Bounds on ground-state properties from bounds on energies: Cu(CH₃)₃ with its Cu–C10 bond stretched to 2.20 Å (singlet), in the valence orbitals of 6-31G

Cu(CH₃)₃, trigonal planar at the metal, with its Cu–C10 bond stretched from 1.91 to 2.20 Å. Its nuclei are fixed at these points, in Å:
Cu −0.047 0 0
C2 −1.002 0 1.654
H3 −1.19 1.034 1.98
H4 −0.414 −0.517 2.428
H5 −1.965 −0.517 1.532
C6 −1.002 0 −1.654
H7 −1.19 1.034 −1.98
H8 −1.965 −0.517 −1.532
H9 −0.414 −0.517 −2.428
C10 2.153 0 0
H11 2.53 1.034 0
H12 2.53 −0.517 −0.895
H13 2.53 −0.517 0.895
We keep 32 electrons in 27 localized RHF/6-31G valence orbitals, freeze 24 core electrons and leave out everything beyond the span of the intrinsic atomic orbitals (built on a minimal ANO-RCC basis, with no 4p shell on Cu). Filled in Hartree–Fock: 1 = d(Cu), 2 = dyz(Cu), 3 = dxy(Cu), 4 = d′(Cu), 5 = σ(Cu–C2), 6 = σ(Cu–C6), 7 = σ(C2–H3), 8 = σ(C2–H4), 9 = σ(C2–H5), 10 = σ(C6–H7), 11 = σ(C6–H8), 12 = σ(C6–H9), 13 = sp(C10), 14 = σ(C10–H11), 15 = σ(C10–H12), 16 = σ(C10–H13). Empty: 17 = σ*(C2–Cu–C6), 18 = σ*(Cu–C10), 19 = σ*(C2–H3), 20 = σ*(C2–H4), 21 = σ*(C2–H5), 22 = σ*(C6–H7), 23 = σ*(C6–H8), 24 = σ*(C6–H9), 25 = σ*(C10–H11), 26 = σ*(C10–H12), 27 = σ*(C10–H13).

H is the Hamiltonian in these orbitals, defined by its integrals rounded to doubles, and E₀ is its lowest singlet energy, in this finite basis and not the continuum. Energies are in millihartree, measured from the Hartree–Fock energy, rounded to −1757.24268 hartree. Hartree–Fock means the solution that our iterations reach, which need not be the lowest. Bounds are proved, rounding errors included, and other numbers are only computed. The bounds are rounded outwards, and the windows between them come from the printed numbers. A solve can stop short of its optimum, usually by under 0.1 millihartree, so two solves of the same program can differ slightly.

A lower bound L comes from a semidefinite program that writes H − L as a sum of squares, plus terms that vanish at this electron number and spin. The P, Q and G conditions supply the squares O†O in which O is a sum of terms a_p a_q (P), of terms a†_p a†_q (Q), or of terms a†_p a_q and a constant (G). The T2′ condition supplies (C + u)†(C + u) + (C + v)(C + v)†, whose three-body parts cancel. Here C is a sum of cubic terms a†_p a_q a_r, and u and v are sums of single annihilators. We use the doublet part of T2′, in which C has spin ½ and is a sum of terms E_pq a_r, where E_pq = a†_p↑ a_q↑ + a†_p↓ a_q↓. The dual program minimizes the energy over one- and two-electron density matrices that give the vanishing terms a zero mean and no allowed square a negative one. No real state need have these relaxed density matrices.

An upper bound comes from a trial state, for which we try two or more choices of orbitals and starting point, suggested by a rough solve with T2′, and keep the most promising. Apart from the bound, we compute the state's second-order perturbation correction, from a random sample of its terms if there are too many to sum. After the rough solve, each solve starts near the trial state's density matrices or from an earlier solution, so a relaxed value that hardly affects the lower bound can stay too close to the trial state's.

A selected-CI trial state of about 2 million determinants in localized orbitals gives E₀ ≤ −291.72, and second-order perturbation theory would lower its energy by 0.44. P, Q and G give E₀ ≥ −382.18, so the window between the bounds is 90.46 wide. Adding T2′ gives E₀ ≥ −295.24, a window of 3.52.

To bound the mean of an observable A, let E(λ) be the lowest singlet energy of H + λ(A − m), where m is the trial state's mean, rounded. Every lowest singlet of H has E(λ) ≤ E₀ + λ(⟨A⟩ − m), and E₀ ≤ U = −291.72. So a lower bound L on E(λ) gives ⟨A⟩ ≥ m − (U − L)/λ if λ > 0, and ⟨A⟩ ≤ m + (U − L)/|λ| if λ < 0.

If the window is W at λ = 0 and L falls by χλ²/2, the best |λ| is √(2W/χ), which bounds ⟨A⟩ to within √(2Wχ). We estimate χ as 2σ²/Δ, where σ² is the squared norm of (A − m)ψ and Δ is its mean excitation energy, both within the determinants of the trial state ψ. Each solve also gives the relaxed mean of A, and so that of H itself, which is L − λ(relaxed mean of A − m). At the best λ this equals U. So we raise |λ| if it lies below U, and lower |λ| if it lies above. For each sign we stop when it is near U, when the relaxed mean of A is nearly at the end of its range, or after four tries.

Observable 1 is the ionic weight, the sum of n↑n↓ over the orbitals (σ(C2–H5) ± σ*(C2–H5))/√2, which lie mostly at the bond's two ends. Its mean is 0.500 in Hartree–Fock and m = 0.409 in the trial state. The relaxed density matrices give 0.387 with P, Q and G, and 0.408 with T2′. Here σ² = 0.24 and Δ = 1700, so χ ≈ 2.8×10⁻⁴.

With P, Q and G, W ≈ 90, so we start at |λ| = 800 and expect ±0.22.
λ | relaxed mean of A | E(λ) ≥ | ⟨A⟩ | relaxed mean of H − U
800 | 0.160 | −486.98 | ≥ m − 195.26/800 ≥ 0.164 | 4
−800 | 0.674 | −487.92 | ≤ m + 196.20/800 ≤ 0.655 | 16
So 0.164 ≤ ⟨A⟩ ≤ 0.655.

With T2′, W ≈ 3.5, so we start at |λ| = 160 and expect ±0.044.
λ | relaxed mean of A | E(λ) ≥ | ⟨A⟩ | relaxed mean of H − U
160 | 0.362 | −299.14 | ≥ m − 7.42/160 ≥ 0.362 | 0.1
−160 | 0.456 | −298.86 | ≤ m + 7.14/160 ≤ 0.454 | 0.4
So 0.362 ≤ ⟨A⟩ ≤ 0.454.

Observable 2 is the kinetic energy of the electrons that aren't frozen, in hartree. Its mean is 114.805 in Hartree–Fock and m = 115.558 in the trial state. The relaxed density matrices give 115.815 with P, Q and G, and 115.610 with T2′. Here σ² = 23 and Δ = 760, so χ ≈ 0.061.

With P, Q and G, W ≈ 90, so we start at |λ| = 54 and expect ±3.3.
λ | relaxed mean of A | E(λ) ≥ | ⟨A⟩ | relaxed mean of H − U
54 | 109.886 | −530.20 | ≥ m − 238.48/54 ≥ 111.141 | 68
40 | 111.341 | −460.94 | ≥ m − 169.22/40 ≥ 111.327 | −1
−54 | 124.240 | −588.83 | ≤ m + 297.11/54 ≤ 121.061 | 172
−30 | 119.246 | −435.43 | ≤ m + 143.71/30 ≤ 120.349 | −33
−36 | 120.526 | −461.33 | ≤ m + 169.61/36 ≤ 120.270 | 9
So 111.327 ≤ ⟨A⟩ ≤ 120.270.

With T2′, W ≈ 3.5, so we start at |λ| = 11 and expect ±0.65.
λ | relaxed mean of A | E(λ) ≥ | ⟨A⟩ | relaxed mean of H − U
11 | 114.626 | −299.94 | ≥ m − 8.22/11 ≥ 114.810 | 2.0
8.5 | 114.862 | −297.91 | ≥ m − 6.19/8.5 ≥ 114.829 | −0.3
−11 | 116.563 | −300.93 | ≤ m + 9.21/11 ≤ 116.396 | 1.8
−8.7 | 116.349 | −298.86 | ≤ m + 7.14/8.7 ≤ 116.379 | −0.3
So 114.829 ≤ ⟨A⟩ ≤ 116.379.

Observable 3 is the product S·S′ of the spins in the orbitals (σ(C2–H4) ± σ*(C2–H4))/√2, which lie mostly at the bond's two ends. Its mean is −0.375 in Hartree–Fock and m = −0.438 in the trial state. The relaxed density matrices give −0.454 with P, Q and G, and −0.438 with T2′. Here σ² = 0.14 and Δ = 1700, so χ ≈ 1.6×10⁻⁴.

With P, Q and G, W ≈ 90, so we start at |λ| = 1100 and expect ±0.17.
λ | relaxed mean of A | E(λ) ≥ | ⟨A⟩ | relaxed mean of H − U
1100 | −0.588 | −479.12 | ≥ m − 187.40/1100 ≥ −0.609 | −22
1300 | −0.606 | −510.96 | ≥ m − 219.24/1300 ≥ −0.607 | −1
−1100 | 0.068 | −563.20 | ≤ m + 271.48/1100 ≤ −0.191 | 285
−500 | −0.322 | −403.81 | ≤ m + 112.09/500 ≤ −0.213 | −54
−680 | −0.267 | −429.15 | ≤ m + 137.43/680 ≤ −0.235 | −21
−750 | −0.232 | −442.24 | ≤ m + 150.52/750 ≤ −0.237 | 4
So −0.607 ≤ ⟨A⟩ ≤ −0.237.

With T2′, W ≈ 3.5, so we start at |λ| = 210 and expect ±0.033.
λ | relaxed mean of A | E(λ) ≥ | ⟨A⟩ | relaxed mean of H − U
210 | −0.472 | −298.84 | ≥ m − 7.12/210 ≥ −0.472 | 0.0
−210 | −0.402 | −298.94 | ≤ m + 7.22/210 ≤ −0.403 | 0.3
So −0.472 ≤ ⟨A⟩ ≤ −0.403.

Observable 4 is the net charge of H13, from intrinsic atomic orbitals (built on a minimal ANO-RCC basis, with no 4p shell on Cu), with any outer orbital counted on its own atom. Its mean is 0.082 in Hartree–Fock and m = 0.080 in the trial state. The relaxed density matrices give 0.090 with P, Q and G, and 0.082 with T2′. Here σ² = 0.40 and Δ = 1000, so χ ≈ 8.0×10⁻⁴.

With P, Q and G, W ≈ 90, so we start at |λ| = 470 and expect ±0.38.
λ | relaxed mean of A | E(λ) ≥ | ⟨A⟩ | relaxed mean of H − U
470 | −0.317 | −473.71 | ≥ m − 181.99/470 ≥ −0.308 | 5
−470 | 0.463 | −477.77 | ≤ m + 186.05/470 ≤ 0.476 | −6
So −0.308 ≤ ⟨A⟩ ≤ 0.476.

With T2′, W ≈ 3.5, so we start at |λ| = 94 and expect ±0.075.
λ | relaxed mean of A | E(λ) ≥ | ⟨A⟩ | relaxed mean of H − U
94 | −0.001 | −298.92 | ≥ m − 7.20/94 ≥ 0.003 | 0.4
−94 | 0.163 | −299.25 | ≤ m + 7.53/94 ≤ 0.161 | 0.3
So 0.003 ≤ ⟨A⟩ ≤ 0.161.

Observable 5 is the occupation of σ(C2–H3). Its mean is 2.000 in Hartree–Fock and m = 1.975 in the trial state. The relaxed density matrices give 1.964 with P, Q and G, and 1.974 with T2′. Here σ² = 0.042 and Δ = 1600, so χ ≈ 5.3×10⁻⁵.

With P, Q and G, W ≈ 90, so we start at |λ| = 1800 and expect ±0.098.
λ | relaxed mean of A | E(λ) ≥ | ⟨A⟩ | relaxed mean of H − U
1800 | 0.031 | −2707.66 | ≥ m − 2415.94/1800 ≥ 0.632 | 1083
440 | 1.159 | −479.70 | ≥ m − 187.98/440 ≥ 1.547 | 171
240 | 1.880 | −390.27 | ≥ m − 98.55/240 ≥ 1.564 | −76
350 | 1.483 | −418.87 | ≥ m − 127.15/350 ≥ 1.611 | 45
−1800 | 1.995 | −403.51 | ≤ m + 111.79/1800 ≤ 2.038 | −76
−4900 | 1.999 | −473.42 | ≤ m + 181.70/4900 ≤ 2.013 | −64
So 1.611 ≤ ⟨A⟩ ≤ 2.013. The upper end is no news, as A ≤ 2 in any state.

With T2′, W ≈ 3.5, so we start at |λ| = 360 and expect ±0.019.
λ | relaxed mean of A | E(λ) ≥ | ⟨A⟩ | relaxed mean of H − U
360 | 1.3039 | −332.96 | ≥ m − 41.24/360 ≥ 1.860 | 200.4
38 | 1.971 | −295.31 | ≥ m − 3.59/38 ≥ 1.880 | −3.4
110 | 1.964 | −295.82 | ≥ m − 4.10/110 ≥ 1.937 | −2.9
160 | 1.956 | −296.54 | ≥ m − 4.82/160 ≥ 1.944 | −1.8
−360 | 1.9866 | −297.49 | ≤ m + 5.77/360 ≤ 1.992 | −1.6
−500 | 1.9891 | −299.30 | ≤ m + 7.58/500 ≤ 1.991 | −0.5
So 1.944 ≤ ⟨A⟩ ≤ 1.991.

Observable 6 is the number of electrons in the orbitals that Hartree–Fock leaves empty. Its mean is 0.000 in Hartree–Fock and m = 0.524 in the trial state. The relaxed density matrices give 0.874 with P, Q and G, and 0.588 with T2′. Here σ² = 0.95 and Δ = 1200, so χ ≈ 0.0016.

With P, Q and G, W ≈ 90, so we start at |λ| = 340 and expect ±0.54.
λ | relaxed mean of A | E(λ) ≥ | ⟨A⟩ | relaxed mean of H − U
340 | 0.242 | −414.36 | ≥ m − 122.64/340 ≥ 0.163 | −27
410 | 0.208 | −435.39 | ≥ m − 143.67/410 ≥ 0.173 | −14
−340 | 3.367 | −997.70 | ≤ m + 705.98/340 ≤ 2.601 | 261
−160 | 2.425 | −595.83 | ≤ m + 304.11/160 ≤ 2.425 | 0
So 0.173 ≤ ⟨A⟩ ≤ 2.425.

With T2′, W ≈ 3.5, so we start at |λ| = 66 and expect ±0.11.
λ | relaxed mean of A | E(λ) ≥ | ⟨A⟩ | relaxed mean of H − U
66 | 0.414 | −297.97 | ≥ m − 6.25/66 ≥ 0.429 | 1.0
57 | 0.429 | −297.04 | ≥ m − 5.32/57 ≥ 0.430 | 0.1
−66 | 1.902 | −332.26 | ≤ m + 40.54/66 ≤ 1.139 | 50.4
−15 | 0.696 | −296.90 | ≤ m + 5.18/15 ≤ 0.870 | −2.6
−24 | 0.811 | −298.94 | ≤ m + 7.22/24 ≤ 0.825 | −0.3
So 0.430 ≤ ⟨A⟩ ≤ 0.825.